Ground-state phase diagram of the 4-state Potts model on the triangular lattice

The infinite triangular lattice consists of the integer points (x, y), with metric R² = x² + xy + y². Each site has one of 4 colours s, and H = Σ J δ(sᵢ, sⱼ), counting each pair once, with couplings labelled by symmetry class.

class | R² | example | pairs per site
1 | 1 | (0,0) to (1,0) | 3
2 | 3 | (0,0) to (1,1) | 3

Bound the ground-state energy per site, E₀, for all real J₁ and J₂.

With spatial averages P = ⟨δ(sᵢ, sⱼ)⟩, the energy per site is E = 3J₁P₁ + 3J₂P₂. An inequality that holds in every state of a small cluster can be averaged over all the cluster's symmetry images. That makes it a linear constraint on these moments in any configuration, periodic or not. Below, a, b, c, … are the values on a cluster's sites, in order, and brackets give the classes of their pairs.

On the triangle a (0,0), b (1,0), c (1,1) [ab, bc in class 1; ac in 2], weights 1, −1, 1 give ⟨Σ N²⟩ = 3 − 4P₁ + 2P₂ ≥ 1, or L₁ = 1 − 2P₁ + P₂ ≥ 0. Here N is the total weight of the sites of one colour, and 4 integers with a given sum have the least Σ N² when as equal as possible.
On the centred triangle a (1,−1), b (−1,0), c (0,0), d (0,1) [ac, bc, cd in 1; ab, ad, bd in 2], weights 1, 1, −1, 1 give ⟨Σ N²⟩ = 4 − 6P₁ + 6P₂ ≥ 1+1, or L₂ = 1 − 3P₁ + 3P₂ ≥ 0.

These, with the obvious P₁ ≥ 0, P₂ ≥ 0 and 1 − P₂ ≥ 0, enclose a polygon with 5 vertices. As E is linear, its least value at a vertex bounds E₀ from below.

vertex | k with Lₖ = 0 | P₁ | P₂ | E
I | 1 | 1 | 1 | 3J₁ + 3J₂
II | 2 | 1/3 | 0 | J₁
III | – | 0 | 1 | 3J₂
IV | 1, 2 | 2/3 | 1/3 | 2J₁ + J₂
V | – | 0 | 0 | 0

Periodic structures realize these:
I: colour 1 everywhere.
II: colour 1 where y ≡ 0 mod 3; colour 2 for 1; otherwise colour 3 (3-site cell).
III: colour 1 where x − y ≡ 0 mod 3; colour 2 for 1; otherwise colour 3 (3-site √3×√3 cell).
IV: colour 1 where y ≡ 0, 1 mod 4; otherwise colour 2 (4-site cell).
V: colour 1 at (0,0); colour 2 at (1,1); colour 3 at (0,1); otherwise colour 4, with periods (2,0), (0,2) (4-site 2×2 cell).

As all 5 are realized, the bound is always exact. A realized vertex is a ground state wherever no adjacent vertex (in brackets) is lower:
I: J₁ ≤ 0 (III), J₁ + 2J₂ ≤ 0 (IV).
II: J₁ + J₂ ≥ 0 (IV), J₁ ≤ 0 (V).
III: J₁ ≥ 0 (I), J₂ ≤ 0 (V).
IV: J₁ + 2J₂ ≥ 0 (I), J₁ + J₂ ≤ 0 (II).
V: J₁ ≥ 0 (II), J₂ ≥ 0 (III).

The last table starts from the box in which each moment has its own range, and admits the Lₖ by cluster size. It counts the region's vertices and those that a structure realizes. The searches whose results were kept took under 0.01 s, with candidate clusters and inequalities already listed.

inequalities | vertices | realized | relative area
none | 4 | 3 | 1.38
up to 3 sites | 4 | 3 | 1.04
up to 4 sites | 5 | 5 | 1.00